Onsager's lower bound for Og⁺

The oganesson ion Og⁺ has 117 electrons and a fixed nucleus, with H = Σᵢ(−½∇ᵢ² − 118/rᵢ) + W (continuum, nonrelativistic, atomic units), where W sums 1/rᵢⱼ over 6786 pairs. Bound its lowest energy E by replacing W with a one-electron potential.

Bounds are rounded outwards (lower ones down, upper ones up). Gaps and percentages come from the printed numbers.

The Hartree–Fock determinant [Rn] 5f¹⁴ 6d¹⁰ 7s² 7p⁵ ²P° gives E ≤ −46323. Its repulsion, 16925, is a spherical Hartree energy of 17571 less X = 646 for exchange and self-interaction. Dropping W leaves hydrogenic shells with 2, 8, 18, 32, 50 and 7 electrons, so E ≥ −118²(2/2 + 8/8 + 18/18 + 32/32 + 50/50 + 7/72) ≥ −70974.

Smear each electron into a unit cloud ∝ exp(−|x − xᵢ|²/s²). By Newton's theorem two clouds repel by at most 1/rᵢⱼ, and the 117 clouds minus any screening charge σ have positive Coulomb energy, a square that we drop. If σ is a sum of Gaussians with charges q and radii a,

W ≥ Σᵢu(rᵢ) − D,  u(r) = Σq erf(r/√(a² + s²))/r − 1/(√(2π)s),  D = ΣΣqq′/√(π(a² + a′²)).

The electrons are now independent, so E is at least the sum of the 117 lowest levels of −½∇² − 118/r + u, less D. One Gaussian, with q = 85.9, a = 0.19 and s = 0.048, makes u = 85.9 erf(r/√0.038404)/r − 1/(0.048√(2π)) and D = 85.9²/(0.19√(2π)) ≤ 15493.26. Sturm counts bound the levels from below, per electron: 1s² −6476.64, 2s² −1266.77, 2p⁶ −1263.25, 3s² −344.78, 3p⁶ −338.10, 3d¹⁰ −324.09, 4s² −103.09, 4p⁶ −96.52, 4d¹⁰ −82.28, 4f¹⁴ −57.37, 5s² −52.30, 5p⁶ −49.49, 5d¹⁰ −43.95, 5f¹⁴ −36.03, 6s² −34.41, 6p⁶ −33.04, 6d¹⁰ −30.36, 5g⁷ −29.05, so E ≥ −33556.13 − 15493.26 ≥ −49050.

Mean radii run from 0.013 to 2.7, so let each electron take, at each r, the allowed s that makes u largest. Each row refits the parameters (the first four rows start from the later ones), and its gap is measured from −46323.

Gaussians in σ | total charge | allowed widths | E ≥ | gap | gap/X | seconds
1 | 85.9 | 0.048 | −49050 | 2727 | 4.22 | 0.5
6 | 115.55 | 0.037 | −47827 | 1504 | 2.33 | 0.6
6 | 116.16 | 0.022, 0.084 | −47262 | 939 | 1.45 | 0.9
6 | 116.2 | 0.017, 0.044, 0.14 | −47106 | 783 | 1.21 | 1
1 | 84.5 | all | −48574 | 2251 | 3.48 | 0.4
2 | 104.2 | all | −47207 | 884 | 1.37 | 0.5
3 | 110.8 | all | −46997 | 674 | 1.04 | 1
4 | 113.6 | all | −46966 | 643 | 0.995 | 1
5 | 116 | all | −46956 | 633 | 0.980 | 2
6 | 116.1 | all | −46954 | 631 | 0.977 | 2

Of the first row's gap, more Gaussians alone remove 45%, free widths alone 17%, and both 77%.

With the single width 0.037, (q, a) = (0.75, 0.034), (4.2, 0.045), (12.6, 0.072), (34.4, 0.17), (41.2, 0.47), (22.4, 1.3) gives D ≤ 16735.36 and, per electron, the lower bounds 1s² −6362.36, 2s² −1188.24, 2p⁶ −1175.12, 3s² −328.81, 3p⁶ −316.81, 3d¹⁰ −289.74, 4s² −102.08, 4p⁶ −95.34, 4d¹⁰ −81.19, 4f¹⁴ −59.64, 5s² −34.33, 5p⁶ −31.20, 5d¹⁰ −25.06, 5f¹⁴ −16.78, 6s² −15.40, 6p⁶ −14.27, 6d¹⁰ −12.32, 7s² −11.50, 7p⁵ −11.30, so E ≥ −31091.36 − 16735.36 ≥ −47827.

The last row's (q, a) = (1.6, 0.012), (5, 0.032), (13.6, 0.076), (33.3, 0.18), (40.9, 0.48), (21.7, 1.3) gives D ≤ 17497.05 (the unrounded sum of self-energies near 85.1, 312, 971, 2458, 1390, 145 and cross terms near 264, 319, 333, 154, 30.1, 930, 1028, 480, 94.1, 2615, 1292, 256, 2998, 621, 723). At a few radii, with one term for each Gaussian and the smeared electron's self-energy last, adding the terms as rounded:

r | best s | u(r) | screened charge 118 − ru
0.01 | 0.0092 | 104 + 164 + 199 + 208 + 96 + 19 − 43 = 747 | 110.5
0.03 | 0.015 | 52 + 128 + 189 + 206 + 96 + 19 − 27 = 663 | 98.1
0.1 | 0.032 | 16.0 + 49.9 + 124.3 + 186.7 + 94.6 + 18.8 − 12.5 = 477.8 | 70.2
0.3 | 0.080 | 5.3 + 16.7 + 45.3 + 107.5 + 84.1 + 18.5 − 5.0 = 272.4 | 36.3
1 | 0.29 | 1.60 + 5.00 + 13.60 + 33.30 + 40.42 + 15.44 − 1.38 = 107.98 | 10.0
3 | 1.1 | 0.53 + 1.67 + 4.53 + 11.10 + 13.63 + 7.14 − 0.36 = 38.24 | 3.3

Its lowest levels, beside those of the bare nucleus:

subshell | electrons | −118²/2n² | level ≥ | running sum
1s | 2 | −6962 | −6227.37 | −12454.74
2s | 2 | −1741 | −1144.13 | −14743.00
2p | 6 | −1741 | −1117.95 | −21450.70
3s | 2 | −774 | −317.65 | −22086.00
3p | 6 | −774 | −303.66 | −23907.96
3d | 10 | −774 | −276.90 | −26676.96
4s | 2 | −435 | −94.75 | −26866.46
4p | 6 | −435 | −87.63 | −27392.24
4d | 10 | −435 | −74.04 | −28132.64
4f | 14 | −435 | −54.78 | −28899.56
5s | 2 | −278 | −26.20 | −28951.96
5p | 6 | −278 | −22.93 | −29089.54
5d | 10 | −278 | −16.87 | −29258.24
5f | 14 | −278 | −8.85 | −29382.14
6s | 2 | −193 | −6.03 | −29394.20
6p | 6 | −193 | −4.79 | −29422.94
6d | 10 | −193 | −2.68 | −29449.74
7s | 2 | −142 | −1.25 | −29452.24
7p | 5 | −142 | −0.93 | −29456.89

So E ≥ −29456.89 − 17497.05 ≥ −46954, and the gap of 631 is 1.4% of the upper bound's size and 3.7% of the repulsion. Deleting each Gaussian in turn, without refitting, costs 91, 461, 1738, 4497, 2310 and 205.

Evaluating each step in the determinant splits the gap (uncertified):

source | first row | last row
smearing | 972 | 272
square: clouds about their spherical mean | 579 | 352
square: that mean minus σ | 969 | 3
the rest: orbital relaxation, mesh and rounding | 207 | 4

The hole energy, u minus the potential of σ, stands in for exchange. Per electron:

orbital | ⟨r⟩ | s there | exchange | hole energy | ratio
1s | 0.013 | 0.0099 | −41.9 | −64.1 | 1.5
2s | 0.053 | 0.021 | −17.9 | −31.0 | 1.7
2p | 0.045 | 0.019 | −17.9 | −34.3 | 1.9
3s | 0.13 | 0.039 | −9.60 | −17.3 | 1.8
3p | 0.12 | 0.037 | −9.48 | −18.2 | 1.9
3d | 0.10 | 0.032 | −9.38 | −19.3 | 2.1
4s | 0.27 | 0.072 | −5.32 | −9.78 | 1.8
4p | 0.26 | 0.069 | −5.17 | −10.0 | 1.9
4d | 0.25 | 0.067 | −4.93 | −10.2 | 2.1
4f | 0.23 | 0.062 | −4.60 | −10.4 | 2.3
5s | 0.51 | 0.14 | −2.91 | −5.33 | 1.8
5p | 0.52 | 0.14 | −2.76 | −5.29 | 1.9
5d | 0.54 | 0.14 | −2.45 | −5.10 | 2.1
5f | 0.59 | 0.16 | −1.92 | −4.62 | 2.4
6s | 1.0 | 0.29 | −1.25 | −2.49 | 2.0
6p | 1.1 | 0.32 | −1.12 | −2.33 | 2.1
6d | 1.3 | 0.40 | −0.824 | −1.96 | 2.4
7s | 2.4 | 0.82 | −0.383 | −0.888 | 2.3
7p | 2.7 | 0.96 | −0.303 | −0.750 | 2.5

Summed over the determinant's electrons, hole energies overshoot exchange by 44, 125, 167, 172, 84, 21 and 3.2 in shells n = 1, 2, 3, 4, 5, 6 and 7. The gap is 943 times the 7p orbital's binding energy, 0.669, far too coarse for ionization energies.